Testing a local energy checked on a grid for an inverse-square-plus-linear potential in three dimensions

(a) A particle in three dimensions has H = −∇² + V with V = 9r + 4/r² (ħ²/2m = 1). E₀ is its lowest energy with angular momentum ℓ = 1. Writing ψ = rYf(r), with Y a spherical harmonic, makes f a radial function in 5 dimensions, with ∇²f = f″ + 4f′/r and weight r⁴. Let C be the least value of Hξ/ξ at r = 1, 2 and 3, where ξ > 0 stands for f and has −ξ′/ξ = 2. Prove or refute the claim E₀ ≥ C.
(b) A particle in three dimensions has H = −∇² + V with V = 9r + 6/r² (ħ²/2m = 1). E₀ is its lowest energy with angular momentum ℓ = 2. Writing ψ = r²Yf(r), with Y a spherical harmonic, makes f a radial function in 7 dimensions, with ∇²f = f″ + 6f′/r and weight r⁶. The rest is as in (a).
(c) A particle in three dimensions has H = −∇² + V with V = 9r + 8/r² (ħ²/2m = 1). E₀ is its lowest energy with angular momentum ℓ = 3. Writing ψ = r³Yf(r), with Y a spherical harmonic, makes f a radial function in 9 dimensions, with ∇²f = f″ + 8f′/r and weight r⁸. The rest is as in (a).

Bounds are rounded outwards (lower ones down, upper ones up), and energy variances are rounded up. Gaps and percentages come from the rounded numbers as printed.

(a) The local energy is 9r + 4/r² + 8/r − 4, with the values
  r = 1: 9 − 4 + 8 + 4 = 17
  r = 2: 18 − 4 + 4 + 1 = 19
  r = 3: 27 − 4 + 8/3 + 4/9 = 235/9
so C = 17. But at r = 4/3 it is 12 − 4 + 6 + 9/4 = 65/4, which is lower, so Barta's inequality with ξ does not give C.

Let E₁ be the next level in this sector. The Kratzer potential V₀ = 4/r² − 18/r has levels eₙ = −81/(n + 3)². Since
  r(V − V₀ − 127/5) = 9r² − 127r/5 + 18 = 9(r − 127/90)² + 71/900 ≥ 0
min–max gives E₁ ≥ −81/16 + 127/5 = 1627/80 > 61/3. If E₁ ≥ ρ, then (H − E₀)(H − ρ) ≥ 0, so a state of mean energy η < ρ and variance σ² gives Temple's bounds η − σ²/(ρ − η) ≤ E₀ ≤ η.

For f = φ = r³ e^(−4r), (H + 16)f = (9r + 40/r − 14/r²)φ. Averaging over the normalized φ², ⟨rⁿ⁺¹⟩/⟨rⁿ⟩ = (n + 11)/8, so ⟨1/r⁴⟩ = 256/315, ⟨1/r³⟩ = 32/45, ⟨1/r²⟩ = 32/45, ⟨1/r⟩ = 4/5, ⟨r⟩ = 11/8 and ⟨r²⟩ = 33/16. Then
  (f, (H + 16)f) = ⟨9r + 40/r − 14/r²⟩ = 99/8 + 32 − 448/45 = 12391/360
  ‖(H + 16)f‖² = ⟨81r² + 720 − 252/r + 1600/r² − 1120/r³ + 196/r⁴⟩ = 2673/16 + 720 − 1008/5 + 10240/9 − 7168/9 + 7168/45 = 853981/720
so η = −16 + 12391/360 = 6631/360 and σ² = 853981/720 − (12391/360)² < 1.39. Thus E₀ ≥ 6631/360 − 1.39/(61/3 − 6631/360) > 17.69. That exceeds C, so the claim is true here.

So 17.69 ≤ E₀ ≤ 18.42, a gap of 14% of the height above the bottom of the well (5.40). Numerically (uncertified) E₀ ≈ 18.381. On the same scale the lower bound misses it by 13%, and the upper by 0.72%. C = 17 lies below the numerical E₀ by 26% of that scale.

(b) The local energy is 9r + 6/r² + 12/r − 4, with the values
  r = 1: 9 − 4 + 12 + 6 = 23
  r = 2: 18 − 4 + 6 + 3/2 = 43/2
  r = 3: 27 − 4 + 4 + 2/3 = 83/3
so C = 43/2 = 21.5. But at r = 3/2 it is 27/2 − 4 + 8 + 8/3 = 121/6, which is lower, so Barta's inequality with ξ does not give C.

The Kratzer potential V₀ = 6/r² − 32/r has levels eₙ = −256/(n + 4)². Since
  r(V − V₀ − 271/8) = 9r² − 271r/8 + 32 = 9(r − 271/144)² + 287/2304 ≥ 0
min–max gives E₁ ≥ −256/25 + 271/8 = 4727/200 > 118/5.

For f = φ = r³ e^(−4r), (H + 16)f = (9r + 48/r − 18/r²)φ. Averaging over the normalized φ², ⟨rⁿ⁺¹⟩/⟨rⁿ⟩ = (n + 13)/8, so ⟨1/r⁴⟩ = 512/1485, ⟨1/r³⟩ = 64/165, ⟨1/r²⟩ = 16/33, ⟨1/r⟩ = 2/3, ⟨r⟩ = 13/8 and ⟨r²⟩ = 91/32. Then
  (f, (H + 16)f) = ⟨9r + 48/r − 18/r²⟩ = 117/8 + 32 − 96/11 = 3335/88
  ‖(H + 16)f‖² = ⟨81r² + 864 − 324/r + 2304/r² − 1728/r³ + 324/r⁴⟩ = 7371/32 + 864 − 216 + 12288/11 − 36864/55 + 6144/55 = 505785/352
so η = −16 + 3335/88 = 1927/88 and σ² = 505785/352 − (3335/88)² = 5045/7744. Thus E₀ ≥ 1927/88 − (5045/7744)/(118/5 − 1927/88) = 64459/2996 > 21.515. That exceeds C, so the claim is true here.

So 21.515 ≤ E₀ ≤ 21.898, a gap of 5.5% of the height above the bottom of the well (7.00). Numerically (uncertified) E₀ ≈ 21.8541. On the same scale the lower bound misses it by 4.8%, and the upper by 0.63%. C = 21.5 lies below the numerical E₀ by 5.1% of that scale.

(c) The local energy is 9r + 8/r² + 16/r − 4, with the values
  r = 1: 9 − 4 + 16 + 8 = 29
  r = 2: 18 − 4 + 8 + 2 = 24
  r = 3: 27 − 4 + 16/3 + 8/9 = 263/9
so C = 24. But at r = 3/2 it is 27/2 − 4 + 32/3 + 32/9 = 427/18, which is lower, so Barta's inequality with ξ does not give C.

The Kratzer potential V₀ = 8/r² − 40/r has levels eₙ = −400/(n + 5)². Since
  r(V − V₀ − 303/8) = 9r² − 303r/8 + 40 = 9(r − 101/48)² + 39/256 ≥ 0
min–max gives E₁ ≥ −100/9 + 303/8 = 1927/72 > 80/3.

For f = φ = r⁴ e^(−9r/2), (H + 81/4)f = (9r + 72/r − 36/r²)φ. Averaging over the normalized φ², ⟨rⁿ⁺¹⟩/⟨rⁿ⟩ = (n + 17)/9, so ⟨1/r⁴⟩ = 2187/14560, ⟨1/r³⟩ = 243/1120, ⟨1/r²⟩ = 27/80, ⟨1/r⟩ = 9/16, ⟨r⟩ = 17/9 and ⟨r²⟩ = 34/9. Then
  (f, (H + 81/4)f) = ⟨9r + 72/r − 36/r²⟩ = 17 + 81/2 − 243/20 = 907/20
  ‖(H + 81/4)f‖² = ⟨81r² + 1296 − 648/r + 5184/r² − 5184/r³ + 1296/r⁴⟩ = 306 + 1296 − 729/2 + 8748/5 − 39366/35 + 177147/910 = 935946/455
so η = −81/4 + 907/20 = 251/10 and σ² = 935946/455 − (907/20)² < 0.402. Thus E₀ ≥ 251/10 − 0.402/(80/3 − 251/10) = 29191/1175 > 24.843. That exceeds C, so the claim is true here.

So 24.843 ≤ E₀ ≤ 25.100, a gap of 2.9% of the height above the bottom of the well (8.72). Numerically (uncertified) E₀ ≈ 25.0710. On the same scale the lower bound misses it by 2.6%, and the upper by 0.33%. C = 24 lies below the numerical E₀ by 12% of that scale.